The monomer–dimer gas on a three-dimensional net with coordination 4, 5 and 6

The infinite net has sites A, B, C and D in each cell (r₁,r₂,r₃). The bonds are A–A(0,1,0), A–B, A–B(−1,0,0), A–D, A–D(0,0,−1), B–B(0,1,0), B–C, C–C(0,1,0), C–D, C–D(1,0,0) and their translates, where a bare letter means cell 0. Dimers cover bonds, no two sharing a site, with activity z = 1/4. Bound the pressure p = lim (ln Z)/N per site.

Bounds are rounded outwards (lower ones down, upper ones up). Gaps and percentages come from the printed numbers.

By Heilmann–Lieb the matching polynomial's roots are real, with squares x ≤ 4(6 − 1) = 20. So p is the mean of g(x) = ½ ln(1 + (1/4)x), whose derivatives alternate in sign. By Godsil, ⟨xᵏ⟩ counts closed walks of length 2k on the tree of self-avoiding paths.

From A, the paths of 1, 2, … steps number 6, 24, 98, 388, 1514, and the closed walks of 2, 4, … steps 6, 6² + 2×5 + 2×4 + 2×3 = 60, 6³ + 2×6×24 + 2×5² + 2×4² + 2×3² + 98 = 702, then 8878 and 117630.
From B, the paths of 1, 2, … steps number 5, 22, 90, 346, 1378, and the closed walks of 2, 4, … steps 5, 5² + 2×5 + 3×4 = 47, 5³ + 2×5×22 + 2×5² + 3×4² + 90 = 533, then 6609 and 86337.
From C, the paths of 1, 2, … steps number 5, 18, 74, 302, 1210, and the closed walks of 2, 4, … steps 5, 5² + 3×4 + 2×3 = 43, 5³ + 2×5×18 + 3×4² + 2×3² + 74 = 445, then 5097 and 62357.
From D, the paths of 1, 2, … steps number 4, 18, 72, 286, 1160, and the closed walks of 2, 4, … steps 4, 4² + 2×5 + 2×4 = 34, 4³ + 2×4×18 + 2×5² + 2×4² + 72 = 362, then 4296 and 54366.
With five rings of 4 bonds per cell, the mean first departs from that on the tree of all non-reversing paths at k = 4: 6230 − 8×5/4 = 6220.

For k = 0, 1, …, the moments mₖ = ⟨xᵏ⟩ begin 1, 5, 46, 1021/2, 6220, 160345/2, 2146025/2, 29504723/2. The means of (20 − x)xᵏ begin 15, 54, 819/2, 3990, 88455/2, 1060875/2.

A Gauss, Radau or Lobatto rule replaces the spectrum by a few weighted nodes with the same moments up to order K, fixing none, one or both ends of x's range as nodes. The others are the roots of a polynomial that is orthogonal under the weight which vanishes at those ends. The rule integrates a Hermite interpolant of g, whose remainder has one sign, so rules with a node at 0 give lower bounds and the others upper bounds.
K = 1: Lobatto gives (3/4) g(0) + (1/4) g(20), so p ≥ 0.223.
   Gauss gives g(5), so p ≤ 0.406.
K = 2: Radau gives (21/46) g(0) + (25/46) g(46/5), so p ≥ 0.324.
   Radau gives (75/82) g(18/5) + (7/82) g(20) ≈ 0.29353 + 0.07648, so p ≤ 0.371.
K = 3: Lobatto gives (717/1820) g(0) + 0.5735 g(91/12) + (97/2980) g(20) ≈ 0 + 0.305 + 0.029, so p ≥ 0.334.
   Gauss, from the roots of 14x² − 187x + 291, gives 0.6720 g(1.798) + 0.3280 g(11.56) ≈ 0.125 + 0.223, so p ≤ 0.348.
K = 4: Radau, from the roots of 582x² − 10156x + 34013, gives 0.29415 g(0) + 0.49067 g(4.520) + 0.21518 g(12.93) ≈ 0 + 0.1855 + 0.1552, so p ≥ 0.3407.
   Radau, from the roots of 1434x² − 16772x + 21231, gives 0.6105 g(1.444) + 0.37663 g(10.252) + 0.01286 g(20) ≈ 0.0941 + 0.2393 + 0.0115, so p ≤ 0.3449.
K = 5: Lobatto, from the roots of 21231x² − 335280x + 973805, gives 0.2668 g(0) + 0.4689 g(3.836) + 0.25911 g(11.956) + 0.005154 g(20) ≈ 0 + 0.1577 + 0.1792 + 0.0046, so p ≥ 0.3415.
   Gauss, from the roots of 6670x³ − 143774x² + 755542x − 569141, gives 0.48649 g(0.90146) + 0.36383 g(6.8644) + 0.14968 g(13.790) ≈ 0.0494 + 0.1818 + 0.1117, so p ≤ 0.3429.
K = 6: Radau, from the roots of 569141x³ − 14548150x² + 104257955x − 181818475, gives 0.2156 g(0) + 0.39670 g(2.5775) + 0.27774 g(8.6419) + 0.10998 g(14.342) ≈ 0 + 0.09865 + 0.15980 + 0.08374, so p ≥ 0.34219.
   Radau, from the roots of 3464033x³ − 69050290x² + 326678615x − 212402875, gives 0.45175 g(0.77097) + 0.36195 g(6.0786) + 0.18426 g(13.084) + 0.0020373 g(20) ≈ 0.03981 + 0.16724 + 0.13376 + 0.00183, so p ≤ 0.34264.

Gaps are relative to the last row's midpoint, p ≈ 0.342, and some odd K are skipped.
K | p ≥ | p ≤ | gap/p
6 | 0.34219 | 0.34264 | 0.13%
7 | 0.34227 | 0.34243 | 0.047%
8 | 0.342347 | 0.342399 | 0.015%
10 | 0.3423655 | 0.3423717 | 0.0018%
12 | 0.34236766 | 0.34236843 | 0.00023%
These rules and 12 exact moments took 3 s. The Mayer series begins 5/8 − 23/32 + 1021/768 − 1555/512 ≈ −1.801, with growing terms. At K = 8, knowing only x ≤ 40 gives p ≤ 0.342413, and having no ceiling p ≤ 0.342427, which multiply the gap by 1.3 and 1.5.

The covered share of the sites is ρ = ⟨zx/(1 + zx)⟩. Its derivatives in x alternate too, and the rules without the top node are Padé approximants. These are the first few.
ρ ≤ 5z/(1 + 5z) ≤ 0.5556
ρ ≥ 25z/(5 + 46z) ≥ 0.3787
ρ ≤ (70z + 291z²)/(14 + 187z + 291z²) ≤ 0.4521
ρ ≥ (2910z + 24008z²)/(582 + 10156z + 34013z²) ≥ 0.4246
ρ ≤ (33350z + 412050z² + 569141z³)/(6670 + 143774z + 755542z² + 569141z³) ≤ 0.4354
K = 12 gives 0.4324402 ≤ ρ ≤ 0.4324492. The Bethe approximation, which ignores rings, gives p ≈ 0.342269, and that lies 0.029% of p below the lower bound.